Josephson array at offset charge 1/2 on the stacked kagome lattice: moment bootstrap

On the infinite stacked kagome lattice (kagome layers directly above one another), each site has a phase θ and an integer charge n = −i∂/∂θ. A site has 4 in-plane bonds and 2 interlayer bonds. With ν = n − 1/2 and θ_ij = θ_i − θ_j,
H = ½ Σ ν_i² − (1/8) Σ_in-plane cos θ_ij − (1/16) Σ_interlayer cos θ_ij.
Bound the ground-state energy per site, e.

Bounds and proved ranges are rounded outwards (lower ends down, upper ends up). Gaps come from the rounded bounds.

A first lower bound is an uncertainty relation. Let C + iS = (1/8) Σ_in-plane exp i(θ − θ_j) + (1/16) Σ_interlayer exp i(θ − θ_j) around a site, so that C² + S² ≤ 25/64. For A = ν − i(2/3)S, A†A ≥ 0 reads ν² ≥ (2/3)C − (4/9)S². A site's energy is at least ½ν² − ½C ≥ (2/9)C² − (1/6)C − 25/288, so e ≥ −17/144. Using instead ν² ≥ 1/4 and C ≤ 5/8 gives −3/16.

Trial states give the upper bounds 0.0206 from a mean-field product with ⟨n⟩ = 0.50 and |⟨exp iθ⟩| = 0.65; 0.0177 from a product of clusters of 3 sites.

The bootstrap works with the moments of a large periodic lattice's ground state, which stays a ground state when averaged over the space group, complex conjugation, the global phase and (θ, ν) → (−θ, −ν). Let 1 be a neighbour of site 0 across an in-plane bond and 2 be a neighbour across an interlayer bond, with a prime for another such neighbour, and average over the choices. Products are Weyl-ordered. Then
e = ½⟨ν²⟩ − ¼⟨cos(θ₀ − θ₁)⟩ − (1/16)⟨cos(θ₀ − θ₂)⟩.
Minimizing this under constraints that the ground state obeys gives a lower bound. For any operators O, the matrix ⟨O†O′⟩ is positive (positivity), and ⟨[H, O]⟩ = 0 (stationarity). As no O can lower the energy, the matrix G(O, O′) = ½⟨O†[H, O′] + O′†[H, O]⟩ is positive too (stability). For example,
⟨[H, ν₀ exp i(θ₀ − θ₁)]⟩ = −1/16 − (3/16)⟨cos(θ₁ − θ₁′)⟩ − (1/16)⟨cos(θ₁ − θ₂)⟩ − ⟨ν₀ν₁ cos(θ₀ − θ₁)⟩ + ⟨ν₀² cos(θ₀ − θ₁)⟩ + (1/16)⟨cos(2θ₀ − 2θ₁)⟩ + (3/16)⟨cos(2θ₀ − θ₁ − θ₁′)⟩ + (1/16)⟨cos(2θ₀ − θ₁ − θ₂)⟩ = 0
⟨[H, ν₀ exp i(θ₀ − θ₂)]⟩ = −1/32 − ¼⟨cos(θ₁ − θ₂)⟩ − (1/32)⟨cos(θ₂ − θ₂′)⟩ − ⟨ν₀ν₂ cos(θ₀ − θ₂)⟩ + ⟨ν₀² cos(θ₀ − θ₂)⟩ + (1/32)⟨cos(2θ₀ − 2θ₂)⟩ + ¼⟨cos(2θ₀ − θ₁ − θ₂)⟩ + (1/32)⟨cos(2θ₀ − θ₂ − θ₂′)⟩ = 0
G(ν, ν) = ¼⟨cos(θ₀ − θ₁)⟩ + (1/16)⟨cos(θ₀ − θ₂)⟩
G(exp(iθ), exp(iθ)) = 1/2
G(ν exp(iθ), ν exp(iθ)) = 1/8 + (3/2)⟨ν²⟩ + ¼⟨cos(θ₀ − θ₁)⟩ + (1/16)⟨cos(θ₀ − θ₂)⟩
G(exp(iθ), ν exp(iθ)) = 1/4 + ⟨ν²⟩

The first rung is positivity for the operators 1, ν₀, and ν_j and exp ±iθ_0j for the 6 neighbours j of site 0. Later rungs add stationarity and stability, which grow with the moments in use, and these groups of operators (not counting any that the first rung has):
phases (25 operators): exp iθ within two steps
two-step (66 operators): exp iθ_ik for two-step paths ijk that contain site 0
doubles (12 operators): exp 2iθ_ij on bonds at site 0
kicks (38 operators): exp iθ_i times 1, ν_i, ν_j or exp iθ_ij on the same bonds
currents (24 operators): ν_i exp ±iθ_ij there
integers: ⟨O†N(N − 1)O′⟩ is positive for phase factors O, as N = n₀ or n₀ + n_j is a whole number
Each dual certificate is checked in interval arithmetic. Its residual is controlled by a priori bounds from ⟨ν²⟩ ≤ 0.88, which holds because e is at most the energy of n = 0.

Each row keeps the earlier constraints. Where there was a choice, the first column shows the gap that each candidate would leave, and the best was taken. Gaps to 0.0177 are relative to the best trial state's gain over the state n = 0, which is 1/8 − 0.0177 = 0.1073.
gap if added | added | moments | largest matrix | e ≥ | gap | seconds (other candidates excluded)
– | first rung | 20 | 20 | −0.0803 | 91% | 0.02
phases 91%, two-step 76%, doubles 73%, kicks 58%, currents 58%, integers 73%, stationarity 91%, stability 91% | kicks | 66 | 38 | −0.0446 | 58% | 0.04
phases 56%, two-step 58%, doubles 58%, currents 58%, integers 34%, stationarity 57%, stability 58% | integers | 152 | 38 | −0.0188 | 34% | 0.09
phases 29%, two-step 34%, doubles 34%, currents 26%, stationarity 31%, stability 32% | currents | 157 | 44 | −0.0098 | 26% | 0.1
phases 20%, two-step 19%, doubles 25%, stationarity 25%, stability 25% | two-step | 747 | 110 | −0.0023 | 19% | 1
phases 19%, doubles 19%, stationarity 19%, stability 19% | doubles | 802 | 122 | −0.0022 | 19% | 1
phases 19%, stationarity 18%, stability 18% | stability | 1162 | 122 | −0.0019 | 18% | 6
phases 18%, stationarity 18% | stationarity | 1162 | 122 | −0.0015 | 18% | 6
– | phases | 1337 | 122 | −0.0015 | 18% | 8
The last rung has 96 stationarity equations. Its gap is 48% without integers, 24% without currents, 19% without two-step and still 18% without any one of stability, stationarity, doubles, kicks or phases.

Some optimal moments of the first and last rungs follow. They are uncertified, and quantities at an optimum use their unrounded values. Extremizing a moment on the last rung, with the energy held below the best trial state's, proves a range for it. A dash marks a first-rung moment that isn't in e, or a range that wasn't calculated.
moment | first rung | last rung | proved range
⟨ν²⟩ | 0.118 | 0.295 | 0.265 to 0.360
⟨cos(θ₀ − θ₁)⟩ | 0.44 | 0.48 | 0.35 to 0.53
⟨cos(θ₀ − θ₂)⟩ | 0.46 | 0.46 | 0.08 to 0.53
⟨ν₀ν₁⟩ | – | −0.049 | –
⟨cos(2θ₀ − 2θ₁)⟩ | – | 0.039 | –
At the last optimum, G(exp(iθ), ν exp(iθ))² ≤ G(exp(iθ), exp(iθ)) G(ν exp(iθ), ν exp(iθ)) reads 0.545² ≤ 0.500 × 0.716. In all, −0.0015 ≤ e ≤ 0.0177.

With kicks, integers, currents, two-step and doubles added, at other Josephson couplings:
factor | e ≥ | trial state's e | ⟨ν²⟩
1/4 | 0.0982 | 0.1033 | 0.249 to 0.276
1/2 | 0.0681 | 0.0781 | 0.249 to 0.316
2 | −0.169 | −0.134 | 0.27 to 0.61
4 | −0.572 | −0.533 | 0.39 to 0.88